Glauber dynamics of the three-state Potts model on the Lieb lattice

Every site of the Lieb lattice (each corner site has 4 neighbours; each edge site has 2 neighbours) has a colour a, b or c. A configuration's weight has a factor 2 per bond with equal colours. At rate 1 each site is redrawn given the rest. Bound the generator's least nonzero decay rate Δ, for all large periodic systems whose sides are multiples of 6 cells.

All bounds and ranges are rounded outwards (lower limits down, upper ones up). The percentage width comes from the printed bounds.

Dobrushin's bound. A one-site difference between two coupled copies heals at rate 1. It spreads to a neighbour no faster than its influence, the total variation by which it changes that neighbour's law. So Δ ≥ 1 − Σ influence. Throughout, outside neighbours are treated as independent, even if shared or adjacent, which only adds cases. A site's law, as one neighbour (the partner) changes, with one row for each value of its odds, up to symmetry:
other neighbours | odds a:b:c without the partner | odds if the partner is a, b, c | influence
corner site:
abc | 1:1:1 | 2:1:1, 1:2:1, 1:1:2 | 1/4
aab | 4:2:1 | 8:2:1, 4:4:1, 2:1:1 | 28/99
aaa | 8:1:1 | 16:1:1, 8:2:1, 8:1:2 | 16/99
edge site:
a | 2:1:1 | 4:1:1, 2:2:1, 2:1:2 | 4/15
Here weighting corner and edge sites 11:8 multiplies each term by the neighbour's weight over the site's, and 1 − max((32/11)·4/15, (11/4)·28/99) gives Δ ≥ 2/9.

Pairs. Minus the generator is a sum H of projectors hₓ = 1 − (conditional average over site x), which commute unless adjacent, so H² ≥ H + Σ{h,h′} over bonds. Also {h,h′} ≥ −c(th + h′/t) for any t > 0, with c the two sites' maximal correlation given the rest. The largest distinct values:
their odds without each other | joint weights | c²
8:1:1, 2:1:1 | [[32,8,8], [2,2,1], [2,1,2]] | 64/1485
8:1:1, 1:2:1 | [[16,16,8], [1,4,1], [1,2,2]] | 0.0359
4:2:1, 2:1:1 | [[16,4,4], [4,4,2], [2,1,2]] | 0.0710
4:2:1, 1:2:1 | [[8,8,4], [2,8,2], [1,2,2]] | 0.0678
4:2:1, 1:1:2 | [[8,4,8], [2,4,4], [1,1,4]] | 0.0553
1:1:1, 2:1:1 | [[4,1,1], [2,2,1], [2,1,2]] | 1/15
So c ≤ 0.2665. Then weighting corner and edge sites 7:5 multiplies each term by the neighbour's weight over the site's, and 1 − max((20/7)·0.2665, (14/5)·0.2665) gives Δ ≥ 167/700.

Clusters. A semidefinite program shares the products in H² among the bonds and the connected sets of k sites, so that each set's Σb{h,h′} + Σah is ≥ 0 for every boundary. Then Δ ≥ 1 − Σa, summed over the sets that contain a site.
k | shapes | boundary cases | Δ ≥ (each a constant) | Δ ≥ (each a depends on the neighbours) | unknowns in the latter | seconds
2 | 1 | 30 | 0.246 | 0.277 | 39 | 0.06
3 | 2 | 121 | 0.265 | 0.298 | 124 | 2
Without the positive products of non-neighbours, k = 3 gives 0.290.

Upper bound. Δ ≤ ⟨H²⟩/⟨H⟩ for any test function. Take Σεₓuₓ, with u = 1, 0, 0 on a, b, c and ε of one sign, of size 3:2 on corner and edge sites. With dₓ = hₓuₓ, the ratio is 1 + 2Σ_bonds Re(ε*ε′)⟨dd′⟩/Σ_sites |ε|²⟨d²⟩. Each average lies between its extremes over all boundary conditions of a surrounding patch:
patch | ⟨d²⟩ corner | ⟨d²⟩ edge | ⟨dd′⟩ | Δ ≤
6 sites (0.02 s) | 0.152 to 0.19 | 0.175 to 0.223 | −0.0489 to −0.0344 | 0.528
10 sites (0.05 s) | 0.159 to 0.189 | 0.188 to 0.209 | −0.0456 to −0.0368 | 0.477
12 sites (0.2 s) | 0.162 to 0.188 | 0.188 to 0.208 | −0.0452 to −0.0376 | 0.463
Per cell, the last is 1 + (−48·0.0376)/(9·0.188 + 8·0.208). So 0.298 ≤ Δ ≤ 0.463, a width of 36% of the upper bound.